Local energies of the spin-(1, 3/2) Heisenberg chain with a field along z

Each cell n ∈ ℤ has spins aₙ and bₙ of lengths 1 and 3/2 (ħ = 1), and

H = Σₙ [aₙ·bₙ + bₙ·aₙ₊₁ − 1.5 (aᶻₙ + bᶻₙ)].

Bound the ground-state energy per cell, e, by Barta's inequality with Jastrow functions.

Bounds are rounded outwards (lower ones down, upper ones and ⟨H⟩ up), but a fraction's decimal after ≈ is rounded to the nearest. Gaps come from the printed bounds.

Turning every aₙ by π about z leaves no positive off-diagonal element. The ground state is then nonnegative, so for any ψ > 0, e is an average of the local energy Hψ/ψ per cell over configurations, and at least its minimum. For spins of length s and z component m, put ψ = φ Π √binomial(2s, s + m). A step from m to m ± 1 then contributes s ∓ m in place of a square root. A pattern lists the sites in the order a₁, b₁, a₂, … and repeats. In patterns, +, 0 and − are m = 1, 0 and −1. Single and double arrows are m = ±½ and ±3/2.

For φ = 1 the local energy is −0.75 on +⇑, −3.25 on +↑, −5.75 on +↓, −8.25 on +⇓ and −9.75 on −⇑, and a search of all patterns finds nothing lower than −9.75.

For φ = Πₙ u^(bᶻₙ) v^((aᶻₙ)²) w^((bᶻₙ)²), lowering aᶻₙ and raising bᶻₙ multiplies φ by u v^(−2aᶻₙ + 1) w^(2bᶻₙ + 1); lowering bᶻₙ and raising aᶻₙ₊₁, by u⁻¹ v^(2aᶻₙ₊₁ + 1) w^(−2bᶻₙ + 1) (with the values before the move).

pattern | local energy | at u = 5/4, v = 4/3, w = 4/3
+⇑ | −0.75 | −0.7500
+↑ | −1.25 − 2uv⁻¹w² | −4.5833
+↓ | −1.75 − 4uv⁻¹ | −5.5000
+⇓ | −2.25 − 6uv⁻¹w⁻² | −5.4141
0↑ | −0.75 − 2u⁻¹v − uvw² | −5.8463
−⇑ | −3.75 − 6u⁻¹v⁻¹w⁻² | −5.7750

Each piece of the local energy depends on at most two consecutive spins, so a configuration is a path through overlapping words, and the lowest is a cycle. The table shows a few, including the lowest from a search of them all, the pattern 0↑, so e ≥ −3157/540 ≈ −5.8463.

For φ = Πₙ u^(bᶻₙ) v^(2 (aᶻₙbᶻₙ + bᶻₙaᶻₙ₊₁)), lowering aᶻₙ and raising bᶻₙ multiplies φ by u v^(−2bᶻₙ₋₁ + 2aᶻₙ − 2bᶻₙ + 2aᶻₙ₊₁ − 2); lowering bᶻₙ and raising aᶻₙ₊₁, by u⁻¹ v^(−2aᶻₙ + 2bᶻₙ − 2aᶻₙ₊₁ + 2bᶻₙ₊₁ − 2).

pattern | local energy | at u = 5/4, v = 5/6
+⇑ | −0.75 | −0.7500
+↑ | −1.25 − 2u | −3.7500
+↓ | −1.75 − 4uv⁴ | −4.1613
+⇓ | −2.25 − 6uv⁸ | −3.9943
0↑ | −0.75 − 2u⁻¹ − uv⁻⁴ | −4.9420
−⇑ | −3.75 − 6u⁻¹v⁸ | −4.8663

With words of four spins, the search finds no cycle below the pattern 0↑, so e ≥ −4.942.

A matrix-product state of bond dimension 32 gives e ≤ −4.611. Each row below optimizes one factor for every product of z components of its type, but for the conserved total, whose factor affects only ⟨H⟩ and is tuned for that. Distances count places in the order above. The factors printed above were simplified, so a row of the same type can do better. A gap is the distance to −4.611 as a fraction of |e| ≈ 4.611.

products | factors | e ≥ | gap | some lowest patterns | ⟨H⟩ in ψ | time without ⟨H⟩
one site, degree ≤ 2 | 3 | −5.75001 | 25% | +↓, 0↑, −⇑ | −3.315 | 0.02 s
pairs, distance ≤ 1 | 5 | −4.899 | 6.2% | 0↑, −⇑, +⇑−↓ | −4.302 | 0.03 s
pairs, distance ≤ 2 | 7 | −4.897 | 6.2% | 0↑, −⇑, +⇑−↓ | −4.308 | 0.06 s
pairs, distance ≤ 3 | 9 | −4.845 | 5.1% | 0↑, −⇑, 0⇑−⇑0↓ | not computed | 0.4 s
degree ≤ 4, distance ≤ 1 | 14 | −4.828 | 4.7% | +↓, −⇑, +↑−↑ | −4.291 | 0.2 s

So local energies and that state give −4.828 ≤ e ≤ −4.611. The lower bound comes from the optimized factors of the row “degree ≤ 4, distance ≤ 1”, by a separate certificate that is not printed. For comparison, locally translation-invariant density matrices on five spins give e ≥ −4.656 (0.3 s), a gap of 0.045, which is 4.8 times narrower than the 0.217 of local energies. Altogether, with those density matrices, −4.656 ≤ e ≤ −4.611.